3-state Potts model on the Shastry–Sutherland lattice, with J₁, J₂, J₄, J₅ and J₆

The infinite Shastry–Sutherland lattice has sites (1,−2), (−2,−1), (2,1), (−1,2), repeated with periods (6,0) and (0,6), with metric R² = x² + y². Each site has one of 3 colours s, and H = Σ J δ(sᵢ, sⱼ), counting each pair once, with couplings labelled by symmetry class.

class | R² | example | pairs per site
1 | 8 | (4,−1) to (2,1) | 1/2
2 | 10 | (2,1) to (−1,2) | 2
4 | 32 | (1,−2) to (5,2) | 1/2
5 | 34 | (1,−2) to (−4,1) | 2
6 | 36 | (−4,1) to (2,1) | 2

Bound the ground-state energy per site, E₀, for (J₁, J₂, J₄, J₅, J₆) = (12, 5, −7, 3, 6), (−10, −4, 1, 2, 2) and (20, −13, −4, 3, 1).

With spatial averages P = ⟨δ(sᵢ, sⱼ)⟩, the energy per site is E = (1/2)J₁P₁ + 2J₂P₂ + (1/2)J₄P₄ + 2J₅P₅ + 2J₆P₆. An inequality that holds in every state of a small cluster can be averaged over all the cluster's symmetry images. That makes it a linear constraint on these moments in any configuration, periodic or not. Below, a, b, c, … are the values on a cluster's sites, in order, and brackets give the classes of their pairs. Each step adds a constraint that the last optimum violates, and minimizes E again. The steps were picked from a wider search, with the final certificate known.

For (12, 5, −7, 3, 6), E = 6P₁ + 10P₂ − (7/2)P₄ + 6P₅ + 12P₆. Term by term, E ≥ −7/2 at the moments (P₁, P₂, P₄, P₅, P₆) = (0, 0, 1, 0, 0).
On the 4-site cluster a (−4,1), b (2,1), c (−1,2), d (1,4) [cd in class 1; ac, bc, bd in 2; ad in 5; ab in 6], unit weights give ⟨Σ N²⟩ = 4 + 2P₁ + 6P₂ + 2P₅ + 2P₆ ≥ 4+1+1, or L₁ = −1 + P₁ + 3P₂ + P₅ + P₆ ≥ 0. Here N is the total weight of the sites of one colour, and 3 integers with a given sum have the least Σ N² when as equal as possible. It was −1 at the last optimum; now linear programming gives E ≥ −1/6 at (0, 1/3, 1, 0, 0).
On the 4-site cluster a (1,−2), b (−2,−1), c (−4,1), d (1,4) [bc in 1; ab in 2; ac, bd, cd in 5; ad in 6], unit weights give ⟨Σ N²⟩ = 4 + 2P₁ + 2P₂ + 6P₅ + 2P₆ ≥ 4+1+1, or L₂ = −1 + P₁ + P₂ + 3P₅ + P₆ ≥ 0. It was −2/3; now E ≥ 1/2 at (0, 1/4, 1, 1/4, 0).
On a (1,−2), b (−2,−1), c (2,1), d (−1,2), e (5,2), f (1,4), g (−2,5) [df in 1; ab, ac, bd, cd, ce, cf, dg, fg in 2; ad, bc, ef in a further class 3, with R² = 20; ae, cg in 4; bf in 5; af, bg, de in 6; ag, be, eg in a further class 7, with R² = 58], weights 2, 1, −1, 1, −1, 1, 1 give ⟨Σ N²⟩ = 10 + 2P₁ + 4P₂ − 6P₄ + 2P₅ + 4P₆ ≥ 4+1+1, or L₃ = 2 + P₁ + 2P₂ − 3P₄ + P₅ + 2P₆ ≥ 0. It was −1/4; now E ≥ 19/24 at (0, 1/4, 11/12, 1/4, 0).
On (1,−2), (−1,2), (5,2) [ab in 3; ac in 4; bc in 6], weights −1, 1, 1 give ⟨Σ N²⟩ = 3 − 2P₄ + 2P₆ − 2P₃ ≥ 1, or 1 − P₄ + P₆ − P₃ ≥ 0. On a (1,−2), b (2,1), c (−1,2), d (1,4) [cd in 1; ab, bc, bd in 2; ac in 3; ad in 6], unit weights give ⟨Σ N²⟩ = 4 + 2P₁ + 6P₂ + 2P₆ + 2P₃ ≥ 4+1+1, or −1 + P₁ + 3P₂ + P₆ + P₃ ≥ 0. Adding these two cancels P₃ and leaves L₄ = P₁ + 3P₂ − P₄ + 2P₆ ≥ 0. It was −1/6; now E ≥ 53/44 at (0, 7/22, 21/22, 5/22, 0).
On a (1,−2), b (4,−1), c (−1,2), d (5,2), e (1,4), with [ab] for δ(a, b), add these lines, whose means follow the arrows:
  2[ce] → 2P₁
  [ab] + [bd] → 2P₂
  −2[ad] → −2P₄
  2([bc] + [be]) → 4P₅
  2([ae] + [cd]) → 4P₆
Over 3⁵ states the least sum is 0, so L₅ = P₁ + P₂ − P₄ + 2P₅ + 2P₆ ≥ 0. It was −2/11; now E ≥ 11/8 at (0, 1/4, 3/4, 1/4, 0).
On (1,−2), (−1,2), (5,2) [ab in 3; ac in 4; bc in 6], weights −1, 1, 1 give ⟨Σ N²⟩ = 3 − 2P₄ + 2P₆ − 2P₃ ≥ 1, or 1 − P₄ + P₆ − P₃ ≥ 0. On a (1,−2), b (−4,1), c (2,1), d (−1,2), e (1,4) [de in 1; ac, bd, cd, ce in 2; ad in 3; ab, be in 5; ae, bc in 6], unit weights give ⟨Σ N²⟩ = 5 + 2P₁ + 8P₂ + 4P₅ + 4P₆ + 2P₃ ≥ 4+4+1, or −2 + P₁ + 4P₂ + 2P₅ + 2P₆ + P₃ ≥ 0. Adding these two cancels P₃ and leaves L₆ = −1 + P₁ + 4P₂ − P₄ + 2P₅ + 3P₆ ≥ 0. It was −1/4; now E ≥ 11/6 at (0, 1/3, 1, 1/3, 0).
The certificate is E − 11/6 = (2/3)L₅ + (7/3)L₆ + 3P₁ + (1/2)(1 − P₄) + (11/3)P₆, in which no term is negative. From above, a search of periodic cells suggests colour 1 at (4,−7), (−4,−5), (−7,−4), (1,−2), (10,−1), (2,1), (5,2), (−5,4), (−2,5), (8,7), (−1,8), (7,10); colour 2 at (10,−7), (2,−5), (5,−4), (−5,−2), (−2,−1), (8,1), (−1,2), (7,4), (4,5), (−4,7), (−7,8), (1,10); otherwise colour 3, with periods (18,0), (0,18) (36-site cell). Per cell 0 of 18, 24 of 72, 18 of 18, 24 of 72 and 0 of 72 pairs are alike, which matches the optimum, so E₀ = 11/6.
Relative to the ordering energy (a uniformly random configuration’s energy minus this one’s), 61/6 − 11/6 = 25/3, the gap went 64%, 24%, 16%, 13%, 7.5%, 5.5%, 0, and dropping one constraint reopens it to 1.6% (L₅) or 5.5% (L₆). For general couplings the multipliers are (4J₅ − 2J₂)/3 on L₅, (2J₂ − J₅)/3 on L₆, (J₁ − 2J₅)/2 on P₁, (−J₄ − 2J₅)/2 on (1 − P₄) and (6J₆ − 2J₂ − 5J₅)/3 on P₆. Varying J₂ alone, the proof holds for 3/2 ≤ J₂ ≤ 6.

For (−10, −4, 1, 2, 2), E = −5P₁ − 8P₂ + (1/2)P₄ + 4P₅ + 4P₆. With L₁ to L₆, E ≥ −13 at (1, 1, 0, 0, 0).
On (4,−1), (2,1), (−1,2) [ab in 1; bc in 2; ac in 5], weights 1, −1, 1 give ⟨Σ N²⟩ = 3 − 2P₁ − 2P₂ + 2P₅ ≥ 1, or L₇ = 1 − P₁ − P₂ + P₅ ≥ 0. It was −1; now E ≥ −9 at (1, 1, 0, 1, 0).
On (1,−2), (2,1), (1,4) [ab, bc in 2; ac in 6], weights 1, −1, 1 give ⟨Σ N²⟩ = 3 − 4P₂ + 2P₆ ≥ 1, or L₈ = 1 − 2P₂ + P₆ ≥ 0. It was −1; now E ≥ −7 at (1, 1/2, 0, 1/2, 0).
On (1,−2), (−1,2), (1,4) [bc in 1; ab in 3; ac in 6], weights 1, −1, 1 give ⟨Σ N²⟩ = 3 − 2P₁ + 2P₆ − 2P₃ ≥ 1, or 1 − P₁ + P₆ − P₃ ≥ 0. On a (1,−2), b (2,1), c (−1,2), d (5,2) [ab, bc, bd in 2; ac in 3; ad in 4; cd in 6], weights 1, −1, 1, 1 give ⟨Σ N²⟩ = 4 − 6P₂ + 2P₄ + 2P₆ + 2P₃ ≥ 1+1, or 1 − 3P₂ + P₄ + P₆ + P₃ ≥ 0. Adding these two cancels P₃ and leaves L₉ = 2 − P₁ − 3P₂ + P₄ + 2P₆ ≥ 0. It was −1/2; now E ≥ −27/4 at (1, 1/2, 1/2, 1/2, 0).
The certificate is E + 27/4 = 4L₇ + (5/4)L₈ + (1/2)L₉ + (1/2)(1 − P₁) + (7/4)P₆. Take colour 1 where x − y ≡ 0, 2, 7 mod 9; colour 2 for 1, 3, 5; otherwise colour 3 (12-site cell). Per cell 6 of 6, 12 of 24, 3 of 6, 12 of 24 and 0 of 24 pairs are alike, which matches the optimum, so E₀ = −27/4.
Relative to the ordering energy, −3/2 + 27/4 = 21/4, the gap went 119%, 43%, 4.8%, 0, and dropping one constraint reopens it to 43% (L₇), 14% (L₈) or 4.8% (L₉). As P₅ = 1/2 + L₇ − (1/2)L₈ − (1 − P₁) + (1/2)P₆, any configuration within ε of E₀ has 1/2 − 2ε ≤ P₅ ≤ 1/2 + (2/7)ε.

For (20, −13, −4, 3, 1), E = 10P₁ − 26P₂ − 2P₄ + 6P₅ + 2P₆. With L₁ to L₉, E ≥ −26 at (0, 1, 1, 0, 1).
On (2,1), (−1,2), (1,4) [bc in 1; ab, ac in 2], weights −1, 1, 1 give ⟨Σ N²⟩ = 3 + 2P₁ − 4P₂ ≥ 1, or L₁₀ = 1 + P₁ − 2P₂ ≥ 0. It was −1; now E ≥ −46/3 at (1/3, 2/3, 1, 0, 1/3).
On a (4,−1), b (2,1), c (−1,2), d (1,4) [ab, cd in 1; bc, bd in 2; ac, ad in 5], weights 1, −1, 1, 1 give ⟨Σ N²⟩ = 4 − 4P₂ + 4P₅ ≥ 1+1, or L₁₁ = 1 − 2P₂ + 2P₅ ≥ 0. It was −1/3; now E ≥ −59/4 at (1/8, 9/16, 1, 1/16, 1/8).
On a (−1,−4), b (4,−1), c (−4,1), d (2,1), e (−1,2), f (1,4), add:
  2[ef] − [bd] → P₁
  −2([ce] + [df]) − 3[de] → −7P₂
  2([ac] + [bf]) + [ab] + [ad] + [be] → 7P₅
  2[cd] − [ae] → P₆
Over 3⁶ states the least sum is −3, so L₁₂ = 3 + P₁ − 7P₂ + 7P₅ + P₆ ≥ 0. It was −1/4; now E ≥ −160/11 at (1/11, 6/11, 1, 1/11, 1/11).
On a (2,−5), b (−1,−4), c (−5,−2), d (1,−2), e (−2,−1), f (4,−1), g (−4,1), k (2,1), l (−1,2), m (5,2), o (1,4), p (−2,5), add:
  [bd] + [eg] + [fk] + [lo] → 4P₁
  −2([be] + [df] + [gl] + [ko]) − 3([de] + [dk] + [el] + [kl]) → −20P₂
  −([ae] + [cl] + [dm] + [kp]) → −4P₄
  [bf] + [bg] + [fo] + [go] → 4P₅
  [ak] + [bl] + [cd] + [do] + [ef] + [ep] + [gk] + [lm] → 8P₆
Over 3¹² states the least sum is −12, so L₁₃ = 3 + P₁ − 5P₂ − P₄ + P₅ + 2P₆ ≥ 0. It was −4/11; now E ≥ −43/3 at (1/6, 7/12, 1, 1/12, 1/3).
The certificate is E + 43/3 = (26/3)L₁₀ + (1/3)L₁₁ + (2/3)L₁₂ + (2/3)L₁₃ + (4/3)(1 − P₄). Take colour 1 at (1,−2), (2,1), (8,1), (5,2), (1,4), (−2,5), (4,5), (5,8); colour 2 at (7,−2), (4,−1), (10,−1), (11,2), (−5,4), (−4,7), (2,7), (−1,8); otherwise colour 3, with periods (12,12), (12,−12) (32-site cell). Per cell 4 of 16, 40 of 64, 16 of 16, 8 of 64 and 24 of 64 pairs are alike, and the moments are (1/4, 5/8, 1, 1/8, 3/8), so −43/3 ≤ E₀ ≤ −57/4. The gap, (2/3)·(1/8) = 1/12, comes from L₁₂ = 1/8. The search did not close it.
Relative to the ordering energy, −10/3 + 57/4 = 131/12, the gap went 108%, 9.9%, 4.6%, 2.7%, 0.76%, and dropping one constraint widens it to 71% (L₁₀), 1.1% (L₁₁), 1.6% (L₁₂) or 2.7% (L₁₃). The simpler choice of colour 1 where y ≡ 1, 2, 4, 5 mod 12; otherwise colour 2 (8-site cell) has moments (1/2, 3/4, 1/2, 1/4, 1/2), so the certificate's nonzero terms are L₁₂ = 1/2, L₁₃ = 1/2 and 1 − P₄ = 1/2, and it lies (2/3)·(1/2) + (2/3)·(1/2) + (4/3)·(1/2) = 4/3 above the lower bound.

The searches whose results were kept took 1 s.